Bounds on two electrons on six charges 5/4 (line, R = 1.5 bohr) carried over from other molecules

Two electrons move in the continuum around fixed point charges: X(1), X(2), X(3), X(4), X(5) and X(6) lie on a line in that order, with spacing R, where R = 1.5. In atomic units Ĥ = h₁ + h₂ + 1/r₁₂, with h = −∇²/2 − (5/4)/r_X(1) − (5/4)/r_X(2) − (5/4)/r_X(3) − (5/4)/r_X(4) − (5/4)/r_X(5) − (5/4)/r_X(6). Energies omit the Coulomb energy among the centres, 5·(25/16)/1.5 + 4·(25/16)/3 + 3·(25/16)/4.5 + 2·(25/16)/6 + (25/16)/7.5 = 9.0625. The point group is D∞h, of whose rotations about the z axis only multiples of 45° are used to sort the states. How well do certified results for other charges and sizes bound the energy E of its lowest singlet and triplet, with no new integral?

Bounds are rounded outwards (lower ones down, upper ones up), with L/κ and its weighted sum rounded down. Percentages come from the printed numbers.

Let another molecule have the certified lower bound L, and fit on some of these centres when enlarged κ times. Scaling gives κT − ΣZ/r + 1/r₁₂ ≥ L/κ with its charges Z, where T is the kinetic energy. Averaging over equivalent placings shares those charges out. From a library of solved molecules of comparable charge and size, a linear program picks some, with weights w that use no more repulsion than Ĥ has (Σw ≤ 1), and leave a share t = 1 − Σwκ ≥ 0 of T. If charges totalling z are still missing, they and tT are bounded like a hydrogenic atom, which costs z²/t for singlets and 5z²/(8t) for triplets. Then E is at least Σ wL/κ less that cost. Each row names a molecule, its charges and the centres that it is put on, and κ is the first two centres' distance here over that in the molecule (rounded up if irrational).

singlets of diatomics | L | κ | Z at X(1) | Z at X(2) | Z at X(3) | L/κ | w
Be₂⁶⁺ (4, 4) on X(1), X(3) | −18.805 | 3/2.5 = 1.2 | 2 | 0 | 2 | −15.671 | 0.3125
Be₂⁶⁺ (4, 4) on X(2), X(4) | −18.805 | 3/2.5 = 1.2 | 0 | 2 | 2 | −15.671 | 0.3125
C₂¹⁰⁺ (6, 6) on X(1), X(2) | −44.857 | 1.5/1.25 = 1.2 | 3 | 3 | 0 | −37.381 | 5/24
weighted sum |  | 1 | 1.25 | 1.25 | 1.25 | −17.5821 | 5/6

No charge is missing, so E ≥ −17.5821.

singlets of up to five centres | L | κ | Z at X(1) | Z at X(2) | Z at X(3) | L/κ | w
LiHe₂H⁶⁺ (3, 1, 2, 2) on X(1), X(2), X(4), X(5) | −11.037 | 1.5/1.25 = 1.2 | 1.5 | 1.5 | 1 | −9.198 | 0.375
LiHe₂H⁶⁺ (3, 1, 2, 2) on X(1), X(2), X(3), X(4) | −12.009 | 1.5/1.25 = 1.2 | 1.5 | 0.5 | 2 | −10.008 | 1/24
LiHe₂H⁶⁺ (3, 1, 2, 2) on X(1), X(2), X(3), X(4) | −9.972 | 1.5/2 = 0.75 | 1.5 | 0.5 | 2 | −13.296 | 1/12
HeH₄⁴⁺ (2, 1, 1, 1, 1) on X(1), X(2), X(3), X(4), X(5) | −5.188 | 1.5/2 = 0.75 | 1 | 1 | 1 | −6.918 | 0.25
He₃H₂⁶⁺ (2, 1, 2, 1, 2) on X(1), X(2), X(3), X(4), X(5) | −8.472 | 1.5/1.5 = 1 | 1 | 1.5 | 1.5 | −8.472 | 0.25
weighted sum |  | 1 | 1.25 | 1.25 | 1.25 | −8.8218 | 1

No charge is missing, so E ≥ −8.8218.

singlets of up to six centres | L | κ | Z at X(1) | Z at X(2) | Z at X(3) | L/κ | w
H₆⁴⁺ (1, 1, 1, 1, 1, 1) on X(1), X(2), X(3), X(4), X(5), X(6) | −5.749 | 1.5/1.25 = 1.2 | 1 | 1 | 1 | −4.791 | 11/36
H₆⁴⁺ (1, 1, 1, 1, 1, 1) on X(1), X(2), X(3), X(4), X(5), X(6) | −4.114 | 1.5/2 = 0.75 | 1 | 1 | 1 | −5.486 | 4/9
He₆¹⁰⁺ (2, 2, 2, 2, 2, 2) on X(1), X(2), X(3), X(4), X(5), X(6) | −14.572 | 1.5/1.25 = 1.2 | 2 | 2 | 2 | −12.144 | 0.25
weighted sum |  | 1 | 1.25 | 1.25 | 1.25 | −6.9382 | 1

No charge is missing, so E ≥ −6.9382. From above, the library's best singlet trial function for this shape, that of H₆⁴⁺ (1, 1, 1, 1, 1, 1) on X(1), X(2), X(3), X(4), X(5), X(6), with κ = 0.75, has T ≤ 1.177, 1/r₁₂ ≤ 0.299 and Σ1/r ≥ 0.533 at X(1)/X(6), 1.023 at X(2)/X(5) and 1.236 at X(3)/X(4), so E ≤ 1.177/0.75² + (0.299 − 2.5·0.533 − 2.5·1.023 − 2.5·1.236)/0.75 ≤ −6.815.

triplets of diatomics | L | κ | Z at X(1) | Z at X(2) | Z at X(3) | L/κ | w
Be₂⁶⁺ (4, 4) on X(1), X(3) | −18.805 | 3/2.5 = 1.2 | 2 | 0 | 2 | −15.671 | 0.3125
Be₂⁶⁺ (4, 4) on X(2), X(4) | −18.805 | 3/2.5 = 1.2 | 0 | 2 | 2 | −15.671 | 0.3125
C₂¹⁰⁺ (6, 6) on X(1), X(2) | −44.837 | 1.5/1.25 = 1.2 | 3 | 3 | 0 | −37.365 | 5/24
weighted sum |  | 1 | 1.25 | 1.25 | 1.25 | −17.5788 | 5/6

No charge is missing, so E ≥ −17.5788.

triplets of up to five centres | L | κ | Z at X(1) | Z at X(2) | Z at X(3) | L/κ | w
He₃H₂⁶⁺ (2, 1, 2, 1, 2) on X(1), X(2), X(3), X(4), X(5) | −8.359 | 1.5/1.5 = 1 | 1 | 1.5 | 1.5 | −8.359 | 0.5
LiH₄⁵⁺ (3, 1, 1, 1, 1) on X(1), X(2), X(3), X(4), X(5) | −8.788 | 1.5/1.5 = 1 | 1.5 | 1 | 1 | −8.788 | 0.5
weighted sum |  | 1 | 1.25 | 1.25 | 1.25 | −8.5735 | 1

No charge is missing, so E ≥ −8.5735.

triplets of up to six centres | L | κ | Z at X(1) | Z at X(2) | Z at X(3) | L/κ | w
H₆⁴⁺ (1, 1, 1, 1, 1, 1) on X(1), X(2), X(3), X(4), X(5), X(6) | −5.613 | 1.5/1.25 = 1.2 | 1 | 1 | 1 | −4.678 | 11/36
H₆⁴⁺ (1, 1, 1, 1, 1, 1) on X(1), X(2), X(3), X(4), X(5), X(6) | −4.082 | 1.5/2 = 0.75 | 1 | 1 | 1 | −5.443 | 4/9
He₆¹⁰⁺ (2, 2, 2, 2, 2, 2) on X(1), X(2), X(3), X(4), X(5), X(6) | −14.403 | 1.5/1.25 = 1.2 | 2 | 2 | 2 | −12.003 | 0.25
weighted sum |  | 1 | 1.25 | 1.25 | 1.25 | −6.8493 | 1

No charge is missing, so E ≥ −6.8493. From above, the library's best triplet trial function for this shape, that of H₆⁴⁺ (1, 1, 1, 1, 1, 1) on X(1), X(2), X(3), X(4), X(5), X(6), with κ = 0.75, has T ≤ 1.258, 1/r₁₂ ≤ 0.242 and Σ1/r ≥ 0.567 at X(1)/X(6), 1.082 at X(2)/X(5) and 1.140 at X(3)/X(4), so E ≤ 1.258/0.75² + (0.242 − 2.5·0.567 − 2.5·1.082 − 2.5·1.140)/0.75 ≤ −6.737.

Solving this system directly shows the losses. In brackets is each bound's distance from the direct upper bound, relative to the ionization energy (the ion's ground energy, from a separate trial function, less this level's upper bound: −3.708 + 6.835 = 3.127 for ¹Σg⁺, −3.708 + 6.748 = 3.040 for ³Σu⁺):

spin | direct enclosure | direct, without electron repulsion | carried lower bounds | carried upper bound
singlet | [−6.836023, −6.835876] | −7.418 (19%) | −17.5821 (344%), −8.8218 (64%), −6.9382 (3.3%) | −6.815 (0.67%)
triplet | [−6.7490714, −6.7489908] | −7.108 (12%) | −17.5788 (356%), −8.5735 (60%), −6.8493 (3.3%) | −6.737 (0.39%)